Two bosons in a double well, in one dimension

Two bosons (ħ = m = 1) move in the continuum on the whole line, in the potential v(x) = −4.5/cosh²((x + 1.5)/0.75) − 4.5/cosh²((x − 1.5)/0.75). They have the Gaussian repulsion w(r) = 4 exp(−4r²). E is the lowest level, and E′ the second level.

Bounds, including those on v, orbital energies and Onsager's cost, are rounded outwards (lower ones down, upper ones up). Tabulated gaps come from the printed numbers.

Cutting the line at ±7 with Neumann conditions can only lower E, and v ≥ −0.001 outside. With one or two particles out there, their repulsion dropped and the rest bounded as below, the energy is at least −2.930 − 0.001 = −2.931 or −2 × 0.001 = −0.002. So a lower bound for |x| < 7 holds on the whole line, up to −2.931.

Inside the cuts, orbitals 1 to 3 have energies of at least −2.9293, −2.8887, −0.7733. Dropping w gives E ≥ −2 × 2.9293 = −5.8586.

Onsager: w is positive definite, so the two particles with countercharges 0.5 and 0.5 at −1.5 and 1.5 have energy ≥ 0, self-terms included. In place of their repulsion, v gains 0.5w(|x + 1.5|) + 0.5w(|x − 1.5|), at a cost of ½(2 + 0.5² + 0.5²)w(0) + 0.25w(3) ≤ 5.001. The new levels inside the cuts give E ≥ −2 × 1.803 − 5.001 = −8.607, worse than dropping w.

A preliminary trial state gives E ≤ −5.81. Bazley's inequality w ≥ P[P(w + c)⁻¹P]⁻¹P − c holds for any projection P and shift c > 0. If P keeps the orbital products with energy under the cutoff −5.81 + c, all others stay at or above −5.81, and a finite matrix gives the bound. For the orbitals (1,1) alone, ⟨w⟩ ≈ 0.959 would become 1/0.3991 − 2 ≈ 0.506 at c = 2. The cutoff −3.81 keeps (1,1), (1,2) and (2,2), where 1/(w + 2) ≈ [[0.399, 0, −0.103], [0, 0.294, 0], [−0.103, 0, 0.395]]. From unrounded entries and orbital energies, H becomes [[−5.173, 0, 0.699], [0, −4.420, 0], [0.699, 0, −5.061]], which gives −5.819. The best trial state's main configurations in the first eight orbitals have these uncertified weights.
orbitals | energy | in that matrix's lowest state | in the best trial state
(1,1) | −2 × 2.9293 = −5.8586 | 0.5396 | 0.5349
(2,2) | −2 × 2.8887 = −5.7774 | 0.4604 | 0.4650
all others | – | under 0.0005 | 0.0001

Rayleigh–Ritz with walls at ±7 gives upper bounds, and gaps are relative to w's effect, 0.0406.
c | cutoff | Neumann states | lower | upper | gap | time
2 | −3.81 | 3 | −5.8186 | −5.8170 | 3.9% | 40 ms
5 | −0.81 | 23 | −5.81806 | −5.81772 | 0.84% | 50 ms
10 | 4.19 | 108 | −5.817982 | −5.817948 | 0.084% | 80 ms
30 | 24.19 | 435 | −5.8179755 | −5.8179732 | 0.0057% | 0.38 s
With fewer states, Neumann cuts at ±2 give −6.909 inside and −6.439 outside, and walls there give −4.161. Neumann cuts at ±3 give −5.855 inside and −3.266 outside, and walls there give −5.783. Altogether −5.8179755 ≤ E ≤ −5.8179732. Even without w, the enclosures of the orbital energies would leave a gap of 1.2×10⁻⁶.

The same method encloses the other states.
state | bound without w (inside the cuts) | main orbitals and weight | lower | upper | minus E
second level | −5.8180 | (1,2), 88% | −4.24685 | −4.24656 | [1.5711232, 1.5714155]
third level | −5.7774 | (2,2), 47% | −4.23682 | −4.23656 | [1.5811532, 1.5814155]

Other repulsions give:
w | E | E′ − E
0.4 exp(−4r²) | [−5.82672, −5.82670] | [0.20146, 0.20151]
exp(−4r²) | [−5.82172, −5.82171] | [0.47241, 0.47251]
2 exp(−4r²) | [−5.81958, −5.81957] | [0.89212, 0.89235]
6 exp(−4r²) | [−5.81711, −5.81710] | [1.99760, 1.99772]